Two strictly correlated electrons in an exponential dot with a Gaussian core

In the continuous plane, two electrons have a density ρ that is the sum of a part ∝ exp(−r²), holding 1, and a part ∝ exp(−0.4r), holding 1. Pairs at distance d repel with w = 1/d. V is the least mean repulsion of any plan, a joint distribution of the two positions with density ρ.

Bounds on the repulsion are rounded outwards (lower ones down, upper ones up). Gaps come from the printed numbers.

The distance is at most r₁ + r₂, with equality on opposite sides of the centre. Its mean is therefore at most ∫rρ ≈ 1·0.8862 + 1·5 ≈ 5.886, and as w is falling and convex, V ≥ w(∫rρ) ≥ 0.169. Placing the second electron at −r₁ gives V ≤ ∫ρ/(4r) ≤ 0.544. Convexity also makes it best to match small radii with large ones, since swapping partners brings two distances closer together whenever one pair has both larger radii. With N(r) the mean number within r, the optimal plan has N(r₁) = t and N(r₂) = 2 − t, for t uniform in (0, 1). The two radii meet at r = 1.46.

To bound its energy, cut t into K equal slices. Since w is convex, a pair's mean repulsion in a slice is at least w at its mean distance (Jensen), and at most the chord of w there, drawn across all distances that the positions' ranges allow (w at the least, if they are unbounded). For K = 5, with the chords from unrounded radii:
t | inner radius | outer radius | mean distance | repulsion ≥ | ≤
0 to 0.2 | 0 to 0.453 | 7.49 to ∞ | 0.2958 + 10.61 | 0.0916 | 0.1336
0.2 to 0.4 | 0.453 to 0.679 | 5.06 to 7.49 | 0.5688 + 6.154 | 0.1487 | 0.1546
0.4 to 0.6 | 0.679 to 0.893 | 3.44 to 5.06 | 0.7852 + 4.213 | 0.2000 | 0.2069
0.6 to 0.8 | 0.893 to 1.13 | 2.13 to 3.44 | 1.009 + 2.759 | 0.2653 | 0.2769
0.8 to 1 | 1.13 to 1.46 | 1.46 to 2.13 | 1.2867 + 1.7467 | 0.3296 | 0.3384

Averaging over the slices, with the last upper bound standing for V in gap/V:
K | V ≥ | V ≤ | gap/V | time
1 | 0.169 | 0.683 | 246% | <0.01 s
2 | 0.198 | 0.287 | 43% | <0.01 s
5 | 0.20704 | 0.22208 | 7.2% | 0.01 s
20 | 0.20887 | 0.21026 | 0.66% | 0.05 s
100 | 0.209046 | 0.209162 | 0.055% | 0.2 s
500 | 0.2090590 | 0.2090717 | 0.0061% | 0.7 s

The dual certificate is the Kantorovich potential u, with u′(r) = w′(r + f), where f is the partner's radius, and u(∞) = 0. Then u(r₁) + u(r₂) − w(d) is greatest on the plan, where it equals 0.484, so V = ∫ρu − 0.484. Uncertified values:
r | N(r) | f | w(r + f) | u(r) | u(f)
0.097 | 0.010 | 16.6 | 0.060 | 0.483 | 0.060
0.22 | 0.051 | 11.8 | 0.083 | 0.483 | 0.084
0.39 | 0.152 | 8.39 | 0.114 | 0.481 | 0.116
0.57 | 0.300 | 6.10 | 0.150 | 0.478 | 0.156
0.73 | 0.448 | 4.62 | 0.187 | 0.473 | 0.197
0.89 | 0.597 | 3.46 | 0.230 | 0.466 | 0.247
1.1 | 0.774 | 2.28 | 0.296 | 0.452 | 0.328
1.3 | 0.912 | 1.685 | 0.335 | 0.431 | 0.387
1.6 | 1.058 | 1.35 | 0.339 | 0.397 | 0.426
2.7 | 1.293 | 1.02 | 0.269 | 0.294 | 0.459
5.1 | 1.605 | 0.674 | 0.173 | 0.182 | 0.475
8.4 | 1.849 | 0.389 | 0.114 | 0.116 | 0.481